Smearing bounds for an electron gas in three bands

Point charges Z fill space on a rigid background of charge density −3/(4πr_s³), with Coulomb forces, in Hartree units. We bound the ground-state energy per particle, ε, at r_s = 0.15, 0.8, 5 and 30.

Species | Fixed share | Z | Principal masses | Statistics
A | 0.6 | 1 | 1, 1, 5 | Fermi, four flavours
B | 0.2 | 1 | 5, 5, 10 | Fermi, two flavours
C | 0.2 | 1 | 8 | Fermi, four flavours

Bounds are rounded outwards (lower ones down, upper ones up) unless marked ≈, and each species' trial energy is rounded up. Gaps come from the printed numbers.

Following Lieb and Narnhofer, smear each charge over a radius R, with a share Q(y) of it within yR. By Newton's theorem that lowers the repulsion, and with the self-energies Z²α/R added the electrostatic energy is positive. Here α = (1 + ∫₀¹Q²/y² dy)/2. The background costs ZβR²/(2r_s³) more, with β = ∫₀¹y² dQ. The best R = r_s∛(Zα/β) bounds the potential energy by −cZ^(5/3)/r_s, where c = (3/2)∛(α²β).

(a) The density ∝ y(1 + 2y) has Q = (5/13)y⁴ + (8/13)y⁵, so Q²/y² = (25/169)y⁶ + (80/169)y⁷ + (64/169)y⁸. Then 2α = 1 + 25/1183 + 10/169 + 64/1521 = 11950/10647, and β = 10/39 + 40/91 = 190/273. So ∛(α/β) = 0.9308 and c ≤ 0.9045.

(b) The density ∝ (1 + 3y²)(1 − y²)²/y² has Q = (21/16)y + (7/16)y³ − (21/16)y⁵ + (9/16)y⁷, so Q²/y² = 441/256 + (147/128)y² − (833/256)y⁴ + (21/64)y⁶ + (567/256)y⁸ − (189/128)y¹⁰ + (81/256)y¹². Then 2α = 1 + 441/256 + 49/128 − 833/1280 + 3/64 + 63/256 − 189/1408 + 81/3328 = 1886/715, and β = 7/16 + 21/80 − 15/16 + 7/16 = 1/5. So ∛(α/β) = 1.875 and c ≤ 1.0550.

(c) The density ∝ (1 + 5y³)(1 − y³) has Q = (3/4)y³ + (3/2)y⁶ − (5/4)y⁹, so Q²/y² = (9/16)y⁴ + (9/4)y⁷ + (3/8)y¹⁰ − (15/4)y¹³ + (25/16)y¹⁶. Then 2α = 1 + 9/80 + 9/32 + 3/88 − 15/56 + 25/272 = 262197/209440, and β = 9/20 + 9/8 − 45/44 = 243/440. So ∛(α/β) = 1.043 and c ≤ 0.9006.

The uniform ball has α = β = 3/5 and c = 9/10, the best of these. Ideal Fermi seas, with the masses' geometric mean, bound the kinetic energy by (0.6 × 0.289579 + 0.2 × 0.0599859 + 0.2 × 0.0297568)/r_s² ≈ 0.191696/r_s². From above, fermions take the best of a Fermi sea, a polarized one and a polarized determinant of Gaussians on a bcc lattice. The species are either mixed but independent, or apart in neutral domains, and the table has each one's energy per particle.

r_s | 0.15 | 0.8 | 5 | 30
ε ≥, (a) | 2.489 | −0.832 | −0.1733 | −0.02994
ε ≥, (b) | 1.486 | −1.020 | −0.2034 | −0.03496
ε ≥, (c) | 2.515 | −0.827 | −0.1725 | −0.02981
ε ≥, uniform balls | 2.519 | −0.826 | −0.1724 | −0.02979
A mixed | 10.935 (sea) | 0.090 (sea) | −0.0629 (polarized) | −0.01912 (crystal)
B mixed | 0.899 (sea) | −0.273 (crystal) | −0.0802 (crystal) | −0.01579 (crystal)
C mixed | −0.095 (sea) | −0.326 (crystal) | −0.0835 (crystal) | −0.01601 (crystal)
ε ≤, mixed | 6.722 | −0.065 | −0.0704 | −0.01783
A apart | 15.798 (sea) | 0.206 (sea) | −0.0682 (polarized) | −0.02204 (crystal)
B apart | 4.774 (sea) | −0.292 (sea) | −0.1244 (crystal) | −0.02613 (crystal)
C apart | 1.443 (sea) | −0.378 (polarized) | −0.1317 (crystal) | −0.02663 (crystal)
ε ≤, apart | 10.723 | −0.010 | −0.0921 | −0.02377
best gap/(0.9/r_s) | 70% | 68% | 45% | 20%

With each species in its own neutral domain, the kinetic bound becomes 0.296722/r_s², so ε ≥ 7.187 at r_s = 0.15. That exceeds the upper bound, so there they don't separate in that way.